Moment hierarchy for the spin-1/2 XXZ model on the frustrated bilayer honeycomb lattice, J = (1, 1, 1), Δ = 2

Spins 1/2 with Pauli matrices X, Y, Z sit on the infinite frustrated bilayer honeycomb lattice. Its 2D cell has four sites (A1 to A4), and A4(−1,0) is A4 shifted by (−1,0) cells. Each cell's 14 bonds form three symmetry classes:
class 1, J₁ = 1: A1–A4, A1–A4(−1,0), A1–A4(0,−1), A2–A3, A2–A3(1,0), A2–A3(0,1) (in a layer, making separate nets)
class 2, J₂ = 1: A1–A3, A2–A4 (rungs, making dimers)
class 3, J₃ = 1: A1–A2, A1–A2(−1,0), A1–A2(0,−1), A3–A4, A3–A4(−1,0), A3–A4(0,−1) (diagonals between the layers, making separate nets)
H = Σ J (XᵢXⱼ + YᵢYⱼ + Δ ZᵢZⱼ) counts each bond once, with Δ = 2. Bound the ground-state energy per site, e.

Bounds and proved ranges are rounded outwards (lower ends down, upper ends up). Gaps and percentages come from the printed numbers.

Let t₁, t₂, t₃ be the means of ⟨XX + YY⟩ over each class and z₁, z₂, z₃ those of ⟨ZZ⟩ over each class. Then e = 1.5 t₁ + 0.5 t₂ + 1.5 t₃ + 3z₁ + z₂ + 3z₃. Averaged over spin rotations about z, a bond has ⟨XX⟩ = ⟨YY⟩ = t/2. Squares give a first bound. Products are symmetrized, so that anticommuting strings cancel, and a string outside H is bounded by ±1.
Call A1 site 0 and A4, A4(−1,0), A4(0,−1), A3, A2, A2(−1,0), A2(0,−1) sites 1 to 7, with T₁ = X₀X₁+X₀X₂+X₀X₃+Y₀Y₁+Y₀Y₂+Y₀Y₃, T₂ = X₀X₄+Y₀Y₄, T₃ = X₀X₅+X₀X₆+X₀X₇+Y₀Y₅+Y₀Y₆+Y₀Y₇, T₄ = Z₀Z₁+Z₀Z₂+Z₀Z₃, T₅ = Z₀Z₄ and T₆ = Z₀Z₅+Z₀Z₆+Z₀Z₇. For V = 2.92 + 0.28 T₁ + 0.89 T₂ + 0.28 T₃ + 0.49 T₄ + T₅ + 0.49 T₆,
  0 ≤ V² = 8.5264 + 1.6352 T₁ + 5.1976 T₂ + 1.6352 T₃ + 2.8616 T₄ + 5.84 T₅ + 2.8616 T₆ + 0.0784 T₁² + 0.4984 T₁T₂ + 0.1568 T₁T₃ + 0.2744 T₁T₄ + 0.56 T₁T₅ + 0.2744 T₁T₆ + 0.7921 T₂² + 0.4984 T₂T₃ + 0.8722 T₂T₄ + 1.78 T₂T₅ + 0.8722 T₂T₆ + 0.0784 T₃² + 0.2744 T₃T₄ + 0.56 T₃T₅ + 0.2744 T₃T₆ + 0.2401 T₄² + 0.98 T₄T₅ + 0.4802 T₄T₆ + T₅² + 0.98 T₅T₆ + 0.2401 T₆².
On average T₁ = 3t₁, T₂ = t₂, T₃ = 3t₃, T₄ = 3z₁, T₅ = z₂, T₆ = 3z₃, T₁² ≤ 18 − 6z₁, T₁T₂ = 3t₃, T₁T₃ ≤ 12 + 3t₂, T₁T₄ = −3t₁, T₁T₅ = 0, T₁T₆ = 0, T₂² = 2 − 2z₂, T₂T₃ = 3t₁, T₂T₄ = 0, T₂T₅ = −t₂, T₂T₆ = 0, T₃² ≤ 18 − 6z₃, T₃T₄ = 0, T₃T₅ = 0, T₃T₆ = −3t₃, T₄² ≤ 9, T₄T₅ = 3z₃, T₄T₆ ≤ 6 + 3z₂, T₅² = 1, T₅T₆ = 3z₁ and T₆² ≤ 9, so 5.5776 t₁ + 3.888 t₂ + 5.5776 t₃ + 11.0544 z₁ + 5.6964 z₂ + 11.0544 z₃ ≥ −23.0176.
At the same site, for V = −0.66 + 0.02 T₁ + 0.99 T₂ + 0.02 T₃ + 0.04 T₄ + T₅ + 0.04 T₆,
  0 ≤ V² = 0.4356 − 0.0264 T₁ − 1.3068 T₂ − 0.0264 T₃ − 0.0528 T₄ − 1.32 T₅ − 0.0528 T₆ + 0.0004 T₁² + 0.0396 T₁T₂ + 0.0008 T₁T₃ + 0.0016 T₁T₄ + 0.04 T₁T₅ + 0.0016 T₁T₆ + 0.9801 T₂² + 0.0396 T₂T₃ + 0.0792 T₂T₄ + 1.98 T₂T₅ + 0.0792 T₂T₆ + 0.0004 T₃² + 0.0016 T₃T₄ + 0.04 T₃T₅ + 0.0016 T₃T₆ + 0.0016 T₄² + 0.08 T₄T₅ + 0.0032 T₄T₆ + T₅² + 0.08 T₅T₆ + 0.0016 T₆².
On average T₁ = 3t₁, T₂ = t₂, T₃ = 3t₃, T₄ = 3z₁, T₅ = z₂, T₆ = 3z₃, T₁² ≤ 18 − 6z₁, T₁T₂ = 3t₃, T₁T₃ ≤ 12 + 3t₂, T₁T₄ = −3t₁, T₁T₅ = 0, T₁T₆ = 0, T₂² = 2 − 2z₂, T₂T₃ = 3t₁, T₂T₄ = 0, T₂T₅ = −t₂, T₂T₆ = 0, T₃² ≤ 18 − 6z₃, T₃T₄ = 0, T₃T₅ = 0, T₃T₆ = −3t₃, T₄² ≤ 9, T₄T₅ = 3z₃, T₄T₆ ≤ 6 + 3z₂, T₅² = 1, T₅T₆ = 3z₁ and T₆² ≤ 9, so 0.0348 t₁ − 3.2844 t₂ + 0.0348 t₃ + 0.0792 z₁ − 3.2706 z₂ + 0.0792 z₃ ≥ −3.4678.
Multiplying by 0.2679 and 0.1649 and adding gives e ≥ −6.73826 + R, with the remainder R = 0.00003 t₁ + 0.000003 t₂ + 0.00003 t₃ + 0.02547 z₁ + 0.01326 z₂ + 0.02547 z₃ (rounded away from zero). Since t₁ ≥ −2, t₂ ≥ −2, t₃ ≥ −2, z₁ ≥ −1, z₂ ≥ −1 and z₃ ≥ −1, R ≥ −0.06433. So e ≥ −6.8026.

Any state bounds e from above. These repeat a unit along the given cell vectors, perhaps with commuting or disjoint gates on top, so that interval arithmetic can evaluate them on the infinite lattice.
optimized unit | repeated by | e ≤
four unentangled spins | (1,0) (0,1) | −5 + 10⁻⁶
four spins with 14 commuting gates exp(−iθSᶻSᶻ), one a bond, in local axes | (1,0) (0,1) | −5.3205
one 12-site cluster | (1,1) (1,−2) | −5.2241
one 12-site cluster joined by three 4-site gates | (1,1) (1,−2) | −5.3383

The matrix ⟨P†Q⟩ over any list of operators is positive semidefinite in every state. A ground state averaged over symmetries keeps its energy, so entries can be equated under translations and 24 point operations, and many vanish or coincide by spin symmetries and time reversal. Optimizing over the remaining entries, or moments, is a semidefinite program, whose dual certificate is verified in interval arithmetic. The list is centred on A1, with 1 included, and reach is the sum of an operator's sites' distances from the centre, in bonds. For example, with A1, A4, A3, A2 as sites 0 to 3, the matrix's real part includes
P \ Q | X₀ | X₁ | X₂ | iZ₀Y₂ | iZ₀Y₃
X₀ | 1 | (1/2)t₁ | (1/2)t₂ | (1/2)t₂ | (1/2)t₃
X₁ | (1/2)t₁ | 1 | (1/2)t₃ | 0 | 0
X₂ | (1/2)t₂ | (1/2)t₃ | 1 | −z₂ | 0
iZ₀Y₂ | (1/2)t₂ | 0 | −z₂ | 1 | (1/2)t₁
iZ₀Y₃ | (1/2)t₃ | 0 | 0 | (1/2)t₁ | 1

rung | operators added (how many) | moments | e ≥ | relative gap to −5.3383 | seconds
1 | X, Y, Z to reach 1 (24); H's own bond strings to reach 1 (21) | 10 | −5.5595 | 4.1% | <0.1
2 | X, Y, Z to reach 3 (114); H's own bond strings to reach 2 (48) | 79 | −5.5595 | 4.1% | <0.1
3 | other Pauli strings on bonds to reach 2 (96) | 101 | −5.4009 | 1.2% | 0.1
4 | products of spins two steps apart to reach 2 (216) | 436 | −5.3785 | 0.75% | 0.5
5 | three-spin products to reach 2 (567) | 974 | −5.3603 | 0.41% | 4
6 | X, Y, Z to reach 5 (276); H's own bond strings to reach 5 (282); other Pauli strings on bonds to reach 6 (618); products of spins two steps apart to reach 3 (324) | 4600 | −5.3464 | 0.15% | 66
Three-spin products live on connected triples.

Starting from rung 5's −5.3603, each group of operators is either dropped or extended by one shell, and the extensions' gains were used to choose rung 6:
operators | e ≥ if dropped | next reach (how many) | moments | e ≥ if extended
X, Y, Z | −5.3636 | 4 (186) | 1726 | −5.3593
H's own bond strings | −5.3603 | 3 (120) | 1121 | −5.3544
other Pauli strings on bonds | −5.3614 | 3 (240) | 1148 | −5.3519
products of spins two steps apart | −5.3677 | 3 (324) | 1030 | −5.3565
three-spin products | −5.3785 | not run | – | –
Dropping three-spin products costs most, 0.0182 or 83% of that rung's gap. Of the extensions that were run, that of other Pauli strings on bonds gains most, 0.0084 or 38% of that rung's gap. Adding other Pauli strings on bonds gained 0.1586 at first, but only 0.0011 of that is lost by dropping them now.

Rung 6 raises the −6.8026 worked out above to −5.3464, with a separate certificate that isn't printed. So −5.3464 ≤ e ≤ −5.3383, which is 0.3383 to 0.3464 below the unentangled state's −5. Diagonalizing 16 sites with periods (2,−2) (1,1) gives an uncertified −5.3552, which the lower bound rules out for the infinite lattice. Minimizing and maximizing a mean under rung 5 and e ≤ −5.3383 bounds it too.
symmetry-averaged mean | rung 6, uncertified | best trial state | proved range
t₁ | −0.241 | −0.229 | −0.354 to −0.164
t₂ | 0.083 | 0.076 | 0.050 to 0.147
t₃ | −0.241 | −0.229 | not run
z₁ | −0.930 | −0.936 | not run
z₂ | 0.917 | 0.924 | not run
z₃ | −0.930 | −0.936 | −0.958 to −0.877
XX on A1–A1(1,0) (2 steps) | 0.018 | not run | 0.005 to 0.044
XX on A1–A3(1,0) (2 steps) | 0.018 | not run | 0.005 to 0.044
XX on A1–A4(1,−1) (3 steps) | −0.013 | not run | −0.076 to 0.051
XX on A1–A2(1,−1) (3 steps) | −0.013 | not run | not run
XX on A1–A1(1,1) (4 steps) | 0.012 | not run | not run

At other values of Δ, rung 5 and a state with commuting gates, its repeating unit and angles chosen afresh for each row, give these bounds, beside some of the rung's uncertified means:
Δ | e ≥ | e ≤ | relative gap | z₁ | z₂ | z₃ | XX on A1–A1(1,0)
0.5 | −2.9767 | −2.8309 | 5.2% | −0.19 | 0.09 | −0.19 | 0.44
1 | −3.3118 | −3.0393 | 9.0% | −0.42 | 0.33 | −0.42 | 0.29
1.5 | −4.2381 | −4.1533 | 2.0% | −0.85 | 0.83 | −0.85 | 0.05
2.5 | −6.5376 | −6.5154 | 0.34% | −0.95 | 0.94 | −0.95 | 0.01
3 | −7.7400 | −7.7262 | 0.18% | −0.97 | 0.96 | −0.97 | 0.01
4 | −10.1809 | −10.1743 | 0.065% | −0.98 | 0.98 | −0.98 | 0.004